Cutting planes from counting electrons and coupling spins: 6 electrons in 6 orbitals of MgN⁻ at 3.05 Å

MgN⁻, with its nuclei 3.05 Å apart along z. We keep 6 electrons in 6 localized ROHF/cc-pVDZ orbitals of the triplet, and freeze the other 14. Filled in the mean field: 1 = px(N), 2 = s(Mg). Half filled: 3 = pz(N), 4 = py(N). Empty: 5 = py(Mg), 6 = pz(Mg).

H = Σ h_pq E_pq + ½ Σ (pq|rs)(E_pq E_rs − δ_qr E_ps), where E_pq = a_p†a_q + b_p†b_q, and a and b annihilate up and down electrons. Our bounds are for this finite model, defined by these rounded integrals, with h_pq = h_qp, (pq|rs) = (qp|rs) = (rs|pq) and all others zero. All energies are in millihartree.
h11 = −1983, h22 = −961, h33 = −2033, h44 = −2061, h55 = −855, h66 = −1050, h23 = 112, h26 = −129, h36 = −231, h45 = 111
(11|11) = 578, (11|22) = 150, (11|33) = 531, (11|44) = 549, (11|55) = 160, (11|66) = 235, (22|22) = 271, (22|33) = 157, (22|44) = 147, (22|55) = 248, (22|66) = 238, (33|33) = 600, (33|44) = 558, (33|55) = 167, (33|66) = 251, (44|44) = 642, (44|55) = 162, (44|66) = 238, (55|55) = 254, (55|66) = 225, (66|66) = 261
(12|12) = 2, (13|13) = 29, (14|14) = 30, (15|15) = 1, (16|16) = 6, (23|23) = 5, (24|24) = 1, (25|25) = 54, (26|26) = 43, (34|34) = 31, (35|35) = 1, (36|36) = 38, (45|45) = 7, (46|46) = 6, (56|56) = 16
(11|23) = −29, (11|26) = 33, (11|36) = 89, (11|45) = −42, (22|23) = 7, (22|26) = −8, (22|36) = −22, (22|45) = 7, (33|23) = −33, (33|26) = 36, (33|36) = 103, (33|45) = −42, (44|23) = −30, (44|26) = 33, (44|36) = 98, (44|45) = −52, (55|23) = 2, (55|26) = 10, (55|36) = −16, (55|45) = 6, (66|23) = −8, (66|26) = 21, (66|36) = −3, (66|45) = −2
(12|13) = −2, (12|16) = 1, (13|16) = 6, (14|15) = −3, (23|26) = −12, (23|36) = −5, (23|45) = 2, (24|25) = 4, (24|34) = −2, (24|56) = 2, (25|34) = −2, (25|35) = 3, (25|46) = 3, (25|56) = 10, (34|35) = −3, (34|46) = 7, (34|56) = −3, (35|46) = −1, (35|56) = −3, (36|45) = −13, (46|56) = 2

How far can a lower bound on the energy E of the lowest triplet be raised by linear inequalities that can be derived by hand, with no new matrix conditions? The variational 2-RDM (two-electron reduced density matrix) lower bound, or bootstrap, is a semidefinite program. Its unknowns are the one- and two-body moments (expectation values), and it minimizes ⟨H⟩ under conditions that the true state meets. The moments that it finds, the minimizer, need not be those of any state. They can be taken real, and averaged over spin rotations and the changes of orbitals' signs that leave H unchanged. For an open shell, averaging over rotations makes the program smaller but the bound weaker. We start with the sum rules ⟨N⟩ = 6, ⟨E_pq N⟩ = 6⟨E_pq⟩ and ⟨S²⟩ = 2, and with ⟨O†O⟩ ≥ 0 for every O that removes two electrons (the P condition), adds two (Q) or moves one (G). At each step we try several further conditions, and keep the cheapest that gains at least half as much as the best.

For orbital 1, say, n1 = E11, m1 = 2 − n1, q1 = n1 − 1, S1 is its spin, and z1, s1 and d1 project on zero, single and double occupation. A configuration lists the number of electrons in each orbital. The upper bound comes from a truncated configuration-interaction (CI) trial state, here CI in the configurations 122100, 121101, 102120 and 120102, at −5334.940. Its main configurations, with their weights rounded down, are 122100 91.8%, 121101 4.6%, 102120 2.8%, 120102 0.72%. We build several such states with the help of full CI, which is affordable here, and pick one with a small error. Full CI also guides the search, by showing how much is left to gain. Numbers are computed in floating point unless they are called proved. Proved bounds are rounded outwards. Unproved energies and gains can be off by 1 in their last digit, as we round them so that they add up. Working uses the printed numbers, an expectation value given without working uses the unrounded moments, and a 0 may be a small number rounded.

Step 1. P, Q and G give −5360.696, which leaves a gap of 25.756. We show a few of the moments, rounded, in units of 10⁻³. We mostly pick ones that differ a lot from the trial state's, or that a test below depends on.
moment | meaning | trial state | minimizer
d6 | pz(Mg) doubly occupied | 7 | 47
m3 | holes in pz(N) | 61 | 407
m2n5 | holes in s(Mg) times electrons in py(Mg) | 113 | 246
m2n6 | holes in s(Mg) times electrons in pz(Mg) | 0 | 175
m3q4 | holes in pz(N) times excess electrons in py(N) | 0 | 226
S4·S5 | spin correlation of py(N) and py(Mg) | 0 | −120
E62² | a pair from s(Mg) to pz(Mg) | 0 | −306
Against the trial state, the minimizer changes the terms of H that move no electrons by +22.70. Among the others, it saves most on moving a pair from s(Mg) to pz(Mg) (−13.15), then an electron from py(N) to py(Mg) (−11.43), then an electron from pz(N) to pz(Mg) (−9.74).

To find the numbered tests, we scan thousands of simple inequalities at the minimizer, and pick a few that it breaks, favouring short ones with a large estimated gain.

(1) An odd number of electrons in s(Mg), py(Mg) and pz(Mg) leaves a net spin. With Y = m2 − n5 − n6 + 1 and T = S2 − S5 + S6, Y + 2Tz is odd, so its square is at least 1, and averaging over rotations gives 3Y² + 4T² ≥ 3.
⟨Y²⟩ = ⟨1 + 3 m2 − n5 − n6 + 2 z2 + 2 d5 + 2 d6 − 2 m2n5 − 2 m2n6 + 2 n5n6⟩ = 1000 + 3(161) − 229 − 144 + 2(71) + 2(43) + 2(47) − 2(246) − 2(175) + 2(61) = 712
⟨T²⟩ = ⟨¾ s2 + ¾ s5 + ¾ s6 − 2 S2·S5 + 2 S2·S6 − 2 S5·S6⟩ = ¾(19) + ¾(142) + ¾(50) − 2(14) + 2(2) − 2(4) ≈ 126
⟨3Y² + 4T² − 3⟩ = 3(712) + 4(126) − 3000 = −360, which is impossible. The trial state gives 0.

(2) X = m3 − q1 − q4, or 4 less the electrons in px(N), pz(N) and py(N), takes integer values, so X² ≥ X.
⟨X⟩ = ⟨m3 − q1 − q4⟩ = 407 − 8 − 187 = 212
⟨X²⟩ = ⟨2 + m3 − s1 + 2 z3 − s4 − 2 q1m3 + 2 q1q4 − 2 m3q4⟩ = 2000 + 407 − 992 + 2(21) − 809 − 2(39) + 2(9) − 2(226) = 136
⟨½X(X − 1)⟩ = ½(136) − ½(212) = −38, which is impossible. The trial state gives 7.2. Mixing in 38/45.2 ≈ 84% of the trial state would repair it, so alone it can close at most that much of the gap.

(3) W = 3 S3·S6 + S4·S6 vanishes unless pz(Mg) has an unpaired electron. If only orbital 3 has one too, W ≥ −9/4, and if only 4 has, W ≥ −¾. If both have, W is 1 in the quartet and −1 ± ½√7 in the doublets. So, rounding down, W ≥ −(19/8) s6.
⟨(19/8) s6 + 3 S3·S6 + S4·S6⟩ = (19/8)(50) + 3(−62) + (−34) ≈ −101, which is impossible. The trial state gives 23.1. So alone it can close at most 101/124.1 ≈ 81% of the gap.

A condition's cost is its number of Lagrange multipliers: one for an equation or inequality, and r(r + 1)/2 for each spin block with r rows, which makes 2034 for P, Q and G. Its gain is the rise in the bound when we add it and solve again.
condition | cost | gain
(1) alone | 1 | 0.779
(2) alone | 1 | 1.607
(3) alone | 1 | 0.673
(2) for every choice of orbitals | 20 | 1.607
(1) for every choice of orbitals | 60 | 1.740
(3) for every choice of orbitals | 120 | 0.813
We keep (2) alone, and the gap falls to 24.149.

Step 2.
moment | meaning | trial state | minimizer
d6 | pz(Mg) doubly occupied | 7 | 48
m3 | holes in pz(N) | 61 | 372
s4 | py(N) singly occupied | 1000 | 807
S1·S2 | spin correlation of px(N) and s(Mg) | 0 | 33
E63 | an electron from pz(N) to pz(Mg) | −230 | −190

(4) While s(Mg) holds one electron, the other orbitals have spin ½ or 3/2, to make 1 in all. Then S2·S = ½(S² + S2² − (S − S2)²) is 1 or −½. So S2·S ≤ s2.
⟨S2·S⟩ = ⟨¾ s2 + S1·S2 + S2·S3 + S2·S4 + S2·S5 + S2·S6⟩ = ¾(28) + 33 + 0 + 9 + 10 + 6 = 79
⟨s2 − S2·S⟩ = 28 − 79 = −51, which is impossible. The trial state gives 0.

(5) The spin of pz(N) can couple to pz(Mg) only while that holds one electron, and S3·S6 is −¾ in a singlet and ¼ in a triplet. So S3·S6 ≥ −¾ s6.
⟨¾ s6 + S3·S6⟩ = ¾(70) + (−73) = −20.5, which is impossible. The trial state gives 11.7. So alone it can close at most 20.5/32.2 ≈ 64% of the gap.

(6) The spin of pz(Mg) can't pair fully with pz(N) and py(N) at once. They have spin j ≤ 1, and its product with a spin ½ is at least −(j + 1)/2. So S6·(S3 + S4) ≥ −s6.
⟨s6 + S3·S6 + S4·S6⟩ = 70 + (−73) + (−35) = −38, which is impossible. The trial state gives 5.5.

condition | cost | gain
(4) alone | 1 | 0.231
(5) alone | 1 | 0.439
(6) alone | 1 | 0.288
(4) for every choice of orbitals | 6 | 0.257
(5) for every choice of orbitals | 30 | 0.873
(6) for every choice of orbitals | 60 | 0.786
(1) for every choice of orbitals | 60 | 0.765
(3) for every choice of orbitals | 120 | 1.356
The last addition has raised the gain of (3) for every choice of orbitals from 0.813 to 1.356. We keep (5) for every choice of orbitals, and the gap falls to 23.276.

Step 3.
moment | meaning | trial state | minimizer
m3 | holes in pz(N) | 61 | 356
q4 | excess electrons in py(N) | 0 | 168
m3n6 | holes in pz(N) times electrons in pz(Mg) | 75 | 256
S4·S5 | spin correlation of py(N) and py(Mg) | 0 | −53
E63 | an electron from pz(N) to pz(Mg) | −230 | −198

(7) An odd number of electrons in s(Mg) and py(Mg) leaves a net spin. With Y = 2 q1 − m2 + 2 q4 + n5 − 1 and T = S2 − S5, Y + 2Tz is odd, so 3Y² + 4T² ≥ 3.
⟨Y²⟩ = ⟨9 − 4 q1 + 3 m2 − 4 q4 − n5 − 4 s1 + 2 z2 − 4 s4 + 2 d5 − 4 q1m2 + 8 q1q4 + 4 q1n5 − 4 m2q4 − 2 m2n5 + 4 q4n5⟩ = 9000 − 4(8) + 3(164) − 4(168) − 170 − 4(991) + 2(71) − 4(830) + 2(50) − 4(9) + 8(−19) + 4(22) − 4(1) − 2(239) + 4(−54) = 778
⟨T²⟩ = ⟨¾ s2 + ¾ s5 − 2 S2·S5⟩ = ¾(23) + ¾(70) − 2(8) ≈ 54
⟨3Y² + 4T² − 3⟩ = 3(778) + 4(54) − 3000 = −450, which is impossible. The trial state gives 0.

(8) W = 2 S4·S5 + S1·S5 vanishes unless py(Mg) has an unpaired electron. If only orbital 4 has one too, W ≥ −3/2, and if only 1 has, W ≥ −¾. If both have, W is ¾ in the quartet and −¾ ± ½√3 in the doublets. So, rounding down, W ≥ −(13/8) s5.
⟨(13/8) s5 + 2 S4·S5 + S1·S5⟩ = (13/8)(70) + 2(−53) + (−47) ≈ −39, which is impossible. The trial state gives 0.

(9) X = m3 − n6, or 2 less the electrons in pz(N) and pz(Mg), takes integer values, so X² ≥ X.
⟨X⟩ = ⟨m3 − n6⟩ = 356 − 175 = 181
⟨X²⟩ = ⟨m3 + n6 + 2 z3 + 2 d6 − 2 m3n6⟩ = 356 + 175 + 2(23) + 2(45) − 2(256) = 155
⟨½X(X − 1)⟩ = ½(155) − ½(181) = −13, which is impossible. The trial state gives 0.

condition | cost | gain
(7) alone | 1 | 0.161
(8) alone | 1 | 0.107
(9) alone | 1 | 0.064
(7), (8) and (9) | 3 | 0.218
(9) for every choice of orbitals | 15 | 0.064
(6) for every choice of orbitals | 60 | 0.212
(8) for every choice of orbitals | 120 | 0.600
(3) for every choice of orbitals | 120 | 0.483
We keep (8) for every choice of orbitals, and the gap falls to 22.676.

Step 4.
moment | meaning | trial state | minimizer
m3 | holes in pz(N) | 61 | 363
s4 | py(N) singly occupied | 1000 | 828
z2 | s(Mg) empty | 28 | 73
m2n6 | holes in s(Mg) times electrons in pz(Mg) | 0 | 196
E63 | an electron from pz(N) to pz(Mg) | −230 | −184
Against the trial state, the minimizer changes the terms of H that move no electrons by +35.24. Among the others, it saves most on moving an electron from pz(N) to pz(Mg) (−20.31), then a pair from s(Mg) to pz(Mg) (−12.04), then an electron from py(N) to py(Mg) (−11.37).

(10) An odd number of electrons in s(Mg), pz(N) and pz(Mg) leaves a net spin. With Y = m2 + m3 − n6 − 1 and T = S2 + S3 + S6, Y + 2Tz is odd, so 3Y² + 4T² ≥ 3.
⟨Y²⟩ = ⟨1 − m2 − m3 + 3 n6 + 2 z2 + 2 z3 + 2 d6 + 2 m2m3 − 2 m2n6 − 2 m3n6⟩ = 1000 − 167 − 363 + 3(179) + 2(73) + 2(22) + 2(44) + 2(134) − 2(196) − 2(255) = 651
⟨T²⟩ = ⟨¾ s2 + ¾ s3 + ¾ s6 + 2 S2·S3 + 2 S2·S6 + 2 S3·S6⟩ = ¾(21) + ¾(319) + ¾(91) + 2(−13) + 2(8) + 2(−66) ≈ 181
⟨3Y² + 4T² − 3⟩ = 3(651) + 4(181) − 3000 = −323, which is impossible. The trial state gives 94. So alone it can close at most 323/417 ≈ 77% of the gap.

(11) The spin of py(Mg) can couple to s(Mg) only while that holds one electron. So S2·S5 ≤ ¼ s2.
⟨¼ s2 − S2·S5⟩ = ¼(21) − 10 = −4.75, which is impossible. The trial state gives 0.

A triangle inequality says that the probabilities of an occupation pattern on three spin orbitals and of its opposite have a nonnegative sum.
condition | cost | gain
(10) alone | 1 | 0.189
(11) alone | 1 | 0.087
(10) for every choice of orbitals | 20 | 0.233
(11) for every choice of orbitals | 30 | 0.143
(6) for every choice of orbitals | 60 | 0.001
(3) for every choice of orbitals | 120 | 0.000
all triangle inequalities | 440 | 0.525
The last addition has cut the gain of (3) for every choice of orbitals from 0.483 to 0.000. We keep all triangle inequalities, and the gap falls to 22.151.

One more scan finds no promising inequality that differs much from the earlier tests, so we stop.

Erdahl's T1 condition is ⟨O†O + OO†⟩ ≥ 0 for any sum O of products of three annihilators. The three-body terms cancel. T2 is like T1, but for products of a creator followed by two annihilators. T2′ extends T2 by letting each of its two squares add its own single annihilators, on any of the same orbitals, to O.
These four additions cost 591, and close 14% of the gap. Leaving out each addition in turn would lose 0.852, 0.000, 0.461 and 0.525. So (5) for every choice of orbitals could now be dropped. For comparison, P, Q and G would leave 14.428 with all of T1 at a cost of 2695, or 10.957 with all of T2′ at a cost of 30201. On top of all of T2′, our inequalities would still gain 0.949, so it doesn't imply them all.

For the member of the multiplet with Sz = S, which S₊ annihilates, instead of the average over rotations, P, Q and G alone would cost 5772 and leave an energy gap of 17.360.

For the conditions that we kept, the Lagrange multipliers write H as a constant plus terms with nonnegative expectation values (a sum-of-squares certificate, too long to print). Rounding them and the trial state, checking in exact arithmetic and rounding the result outwards proves −5357.092 ≤ E ≤ −5334.940.
Evaluating the certificate in the trial state shows where the remaining gap is, rounded so as to add up: 3.752 in P, 3.197 in Q, 14.261 in G, 0.502 in (2), 0.315 in (8) for every choice of orbitals and 0.124 in all triangle inequalities. The other condition has under 0.001. Full CI gives −5340.149, so 5.209 of the gap is the trial state's own error.